Gap of a frustration-free condensate with 3 modes

N bosons with annihilators a, b, c have the Hamiltonian H/N, where H = B₁†B₁ + B₂†B₂ + B₃†B₃ + 3B₄†B₄ + 2B₅†B₅ and
B₁ = ab − b²
B₂ = 2ab − bc
B₃ = 4ab − c²
B₄ = ac − 2b²
B₅ = ac − bc
Bound the least nonzero level Δ as N → ∞.

All bounds are rounded outwards (lower ones down, upper ones up). The percentage width comes from the printed bounds.

H is a sum of positive terms hᵢⱼ, one for each pair of particles. On monomials in the creation operators it acts by differentiation, and is an integer matrix. Two particles: H = [[21,0,−2,−2,−8], [0,5,−12,−2,0], [−1,−6,26,0,0], [−2,−2,0,3,0], [−4,0,0,0,2]] on ab,ac,b²,bc,c²; and H = 0 on any other pair. So a pair term has norm at most 29.292.

Upper bounds. A condensate φ on which every B vanishes has zero energy. Move one boson to an eigenvector of the weighted sum of ∇B∇Bᵀ/|φ|². That state is an eigenstate of H/N up to an error of order 1/√N, so each nonzero eigenvalue x is at least Δ. For example, by amplitudes a:b:c,
1:0:0 has [[0,0,0], [0,21,0], [0,0,5]], x(x − 5)(x − 21) = 0, so Δ ≤ 5.
1:1:2 has [[41,−17,−12], [−17,73,−28], [−12,−28,20]]/6, x(3x² − 67x + 338) = 0, so Δ ≤ (67 − √433)/6 ≤ 7.699.

Lower bounds. H² sums products of pair terms that coincide (≥ 0), share one particle (T) or are disjoint (R ≥ 0). If T + tR ≥ κH for n particles and some fixed t, averaging over the n-subsets of N particles gives T + tR(n − 3)/(N − 3) ≥ κH(N − 2)/(n − 2). For large N the left side is at most H², so Δ ≥ κ/(n − 2). For n = 3, κ is the least generalized eigenvalue away from the zero mode. On the class of connected states on which H acts:
a²b,a²c,ab²,abc,ac²,b³,b²c,bc²,c³: H = [[42,0,−2,−2,−8,0,0,0,0], [0,10,−12,−2,0,0,0,0,0], [−2,−12,68,0,0,−6,−4,−8,0], [−4,−4,0,29,0,−36,−6,−4,−24], [−8,0,0,0,12,0,−12,−4,0], [0,0,−2,−6,0,78,0,0,0], [0,0,−4,−3,−12,0,32,0,0], [0,0,−8,−2,−4,0,0,8,0], [0,0,0,−4,0,0,0,0,6]], T = [[882,0,−126,−94,−248,84,116,56,48], [0,50,−564,−62,0,144,60,104,48], [−126,−564,3156,62,88,−594,−304,−424,0], [−188,−124,124,598,72,−2736,−240,−52,−288], [−248,0,88,36,130,0,−156,−48,0], [28,48,−198,−456,0,4062,16,32,144], [116,60,−304,−120,−156,48,418,48,48], [56,104,−424,−26,−48,96,48,82,0], [16,16,0,−48,0,144,16,0,24]], κ = −9.253
That proves nothing.

Lower bounds on Δ as n grows. Knabe's version uses only the n-particle gap ε and the pair term's norm, and the other columns are κ/(n − 2):
n | largest matrix | gap ε of H ≥ | Knabe (ε − 29.292)/(n − 2) | t = 0 | t = 1 | t = 100 | seconds
3 | 9 | 3.093 | none | fails (≈ −9.3) | fails (≈ −9.3) | fails (≈ −9.3) | 0.02
4 | 14 | 6.813 | none | fails (≈ −4.4) | fails (≈ −3.0) | 0.864 | 0.02
5 | 20 | 12.07 | none | fails (≈ −2.3) | fails (≈ −0.60) | 3.72 | 0.02
7 | 35 | 27.32 | none | fails (≈ −0.26) | 1.61 | 4.87 | 0.02
10 | 65 | 42.67 | 1.67 | 1.05 | 2.88 | 4.954 | 0.04
15 | 135 | 67.75 | 2.95 | 1.89 | 3.68 | 4.973 | 0.09
25 | 350 | 117.8 | 3.84 | 2.44 | 4.25 | 4.985 | 0.7

So 4.985 ≤ Δ ≤ 5, a width of 0.30% of the upper bound. A worst state (uncertified) at n = 25, t = 100 has mean composition 96:≈0:4%, against 100:0:0% for the best condensate above.